Klein–Gordon levels of a spinless particle in the Tietz potential, from both sides

In the continuum in three dimensions (ħ = c = 1, unit mass), (E − V)²ψ = (1 − ∇²)ψ with V = −1.2/(r(1 + 0.08r)²). The less singular solution is taken at r = 0. Bound the lowest positive E for ℓ = 1 and ℓ = 2. Errors are relative to the binding energy 1 − E.

Bounds are rounded outwards (lower ones down, upper ones up). Errors come from the printed numbers.

In each sector, and for any φ(r), completing a square gives 1 − ∇² ≥ M = 1 + φ′ + (2ℓ + 2)φ/r − φ². A solution needs (E − V)² ≥ M somewhere, and V ≤ 0, so E ≥ inf L with L = V + √M. From above, a trial energy E < 1 is at or above the level once ⟨(E − V)²⟩ ≥ 1 + ⟨p²⟩ in some state, so any reduced radial function u gives E ≤ ⟨V⟩ + √(1 + ⟨p²⟩ − ⟨V²⟩ + ⟨V⟩²). From a simple start, and with coefficients from convex optimization, each step adds the term that does best and can be rounded and proved in interval arithmetic, with near ties going to the shorter formula. A few of the others, picked by rank, are compared with it, using unrounded and uncertified optima. The tables give L at a few radii, the lower bound's error, and the time to round and prove it. Errors are measured from the middle of a validated node count's interval.

Take ℓ = 1. As V ≥ −1.2/r, N = ½ + √(2.25 − 1.44) ≈ 1.40000 gives E ≥ N/√(N² + 1.44) ≥ 0.759 (152%).
1. With φ = 0.8/r + 0.47, M = 1.76/r² + 1.128/r + 0.7791 and L ≥ 0.8822, tightest at r ≈ 1.3 and ∞.
2. Adding 1/(10 + r) removes 99% of the error. That gain would be 96% as large with e^(−0.1r) and 45% with r/(1 + r). With φ = 0.6/r + 0.421 + 1.93/(10 + r), M = 1.44/r² + 1.1788/r + 0.822759 + 5.404/(r(10 + r)) − 1.62506/(10 + r) − 5.6549/(10 + r)² and L ≥ 0.90414, tightest at r ≈ 2.1.
3. Adding 1/(5 + r) removes 99% of the error. That gain would be 98% as large with e^(−0.5r) and 63% with r/(0.25 + r²). With φ = 0.60015/r + 0.4152 + 2.2509/(10 + r) − 0.15009/(5 + r), φ′ + 4φ/r = 1.80045/r² + 1.6608/r + 2.2509(40 + 3r)/(r(10 + r)²) − 0.15009(20 + 3r)/(r(5 + r)²) and L ≥ 0.9044076, tightest at r ≈ 0.67, 2.8 and 7.3.
A node count gives 0.90441064 < E < 0.90441065.
step | L(0.4) | L(1.4) | L(2.7) | L(4.8) | L(9) | error | time
1 | 1.0040 | 0.8825 | 0.8987 | 0.9137 | 0.9173 | 23% | 50 ms
2 | 0.90610 | 0.90432 | 0.90419 | 0.90452 | 0.90463 | 0.28% | 0.1 s
3 | 0.9044277 | 0.9044125 | 0.9044078 | 0.9044099 | 0.9044119 | 0.0032% | 0.3 s
u = r² e^(−0.77r) has ⟨p²⟩ = 0.5929, ⟨V⟩ ≈ −0.32324 and ⟨V²⟩ ≈ 0.16813, so the root is about 1.23663 and E ≤ 0.9134 (9.4%). u = r^1.36 e^(−0.552r) has ⟨p²⟩ ≈ 0.6981932, ⟨V⟩ ≈ −0.3490432 and ⟨V²⟩ ≈ 0.2487493, so the root is about 1.2535051 and E ≤ 0.904462 (0.054%). The Schrödinger level, near 0.94541 with its rest mass, is too high by about 43%.

Take ℓ = 2. As V ≥ −1.2/r, N = ½ + √(6.25 − 1.44) ≈ 2.69317 gives E ≥ N/√(N² + 1.44) ≥ 0.9134 (31700%).
1. With φ = 0.5/r + 0.296 − 0.3086r/(20 + r), M = 2.25/r² + 1.48/r + 0.912384 − 1.8516/(20 + r) + 0.1826912r/(20 + r) + 0.3086r/(20 + r)² − 0.09523396r²/(20 + r)² and L ≥ 0.999628, tightest at r ≈ 6.4 and 25.
2. Adding r/√(2500 + r²) removes 85% of the error. That gain would be 99% as large with e^(−0.1r). With φ = 0.36/r + 0.3353 − 0.441r/(20 + r) + 0.08924r/√(2500 + r²), φ′ + 6φ/r = 1.8/r² + 2.0118/r − 0.882(70 + 3r)/(20 + r)² + 0.17848(8750 + 3r²)/(2500 + r²)^(3/2) and L ≥ 0.999713, tightest at r ≈ 5.2, 16 and 46.
3. Adding 1/(10 + r) removes 67% of the error. That gain would be 77% as large with r/√(4 + r²). With φ = 0.307/r + 0.22 − 0.265r/(20 + r) + 0.04233r/√(2500 + r²) + 1.4165/(10 + r), φ′ + 6φ/r = 1.535/r² + 1.32/r − 0.53(70 + 3r)/(20 + r)² + 0.08466(8750 + 3r²)/(2500 + r²)^(3/2) + 7.0825(12 + r)/(r(10 + r)²) and L ≥ 0.999723, tightest at r ≈ 14 and 38.
A node count gives 0.99972786 < E < 0.99972787.
step | L(5) | L(12) | L(23) | L(42) | L(90) | error | time
1 | 0.999833 | 0.999744 | 0.999630 | 0.999727 | 0.999948 | 37% | 0.1 s
2 | 0.999715 | 0.999724 | 0.999722 | 0.999715 | 0.999805 | 5.5% | 0.2 s
3 | 0.9997249 | 0.9997236 | 0.9997251 | 0.9997237 | 0.9997986 | 1.8% | 0.4 s
u = r^1.76 e^(−0.0979r) has ⟨p²⟩ ≈ 0.0297352, ⟨V⟩ ≈ −0.0146035 and ⟨V²⟩ ≈ 0.0007950, so the root is about 1.0144720 and E ≤ 0.999869 (52%).

Without the node counts, the best bounds above put the step from one of these levels to the next between 0.09526 and 0.09547.